Energy bounds for the spin-3/2 Heisenberg chain with bonds from the substitution A → ABAB, B → A

An infinite chain has spins Sₙ of length 3/2 (ħ = 1). A bond of type A adds 0.25 Sₙ·Sₙ₊₁ to H, and one of type B adds Sₙ·Sₙ₊₁. The letters are those of the infinite word that A → ABAB, B → A generates. Bound the ground-state energy per site, e.

Bounds are rounded outwards (lower ones down, upper ones up). Gaps come from the printed bounds.

The word begins ABABAABABAABABABABAABABA. The letter counts transform by [[2, 1], [2, 0]], with leading eigenvalue 1 + √3, so A and B have frequencies √3/3 and (3 − √3)/3. Counting longer words in the substituted ones gives theirs likewise. Share each term equally among the windows of three spins that hold it. H is the sum of the windows' operators, so e is at least the mean of their lowest levels.

bonds | frequency | operator | lowest level
AA | (−3 + 2√3)/3 | 0.125 S₁·S₂ + 0.125 S₂·S₃ | −0.75
AB | (3 − √3)/3 | 0.125 S₁·S₂ + 0.5 S₂·S₃ | −2.0092
BA | (3 − √3)/3 | 0.5 S₁·S₂ + 0.125 S₂·S₃ | −2.0092

So e ≥ −1.8145.

On four spins equal shares give −1.8363. Shares may depend on the word, if they still add up along the chain. These optimized and rounded ones do better:

bonds | frequency | operator | lowest level
AAB | (−3 + 2√3)/3 | 0.25 S₂·S₃ + 0.5 S₃·S₄ | −2.29530
ABA | (3 − √3)/3 | 0 | 0
BAA | (−3 + 2√3)/3 | 0.5 S₁·S₂ + 0.25 S₂·S₃ | −2.29530
BAB | 2 − √3 | 0.5 S₁·S₂ + 0.25 S₂·S₃ + 0.5 S₃·S₄ | −4.01843

So e ≥ −1.7870.

From above, cut the chain into blocks in symmetrized ground states, so that cut bonds average to zero. For example, open blocks have ground energies −0.938 for A, −3.750 for B, −4.912 for AAB, −4.591 for ABA and −7.647 for BAB. Optimized cuts give e ≤ −1.584 for blocks of up to 2 spins, −1.645 for 4, −1.678 for 6 and −1.693 for 8. With up to six, the main blocks are BAAB (49% of the spins), BABAB (34%) and ABABA (17%). After 7 substitutions A and B become blocks of 1552 and 568 spins that tile the chain with the frequencies of A and B. On them, matrix-product states of bond dimension 16 have energies of at most −2680.02 and −981.40, so the mean energy over the mean length gives e ≤ −1.727.

In the optimized lower bounds below, each window may pass to the next any operator on their common spins, which can beat the shares printed above. A gap is the distance to −1.727, as a fraction of |e| ≈ 1.727.

spins | words | equal shares | gap | optimized | gap | time
3 | 3 | −1.8145 | 5.1% | −1.8145 | 5.1% | 0.2 s
4 | 4 | −1.8363 | 6.3% | −1.787 | 3.5% | 0.7 s
5 | 5 | −1.784 | 3.3% | −1.761 | 2.0% | 2 s

Hence −1.761 ≤ e ≤ −1.727. The lower bound comes from the optimized windows of five spins in this table, by a separate certificate that is not printed.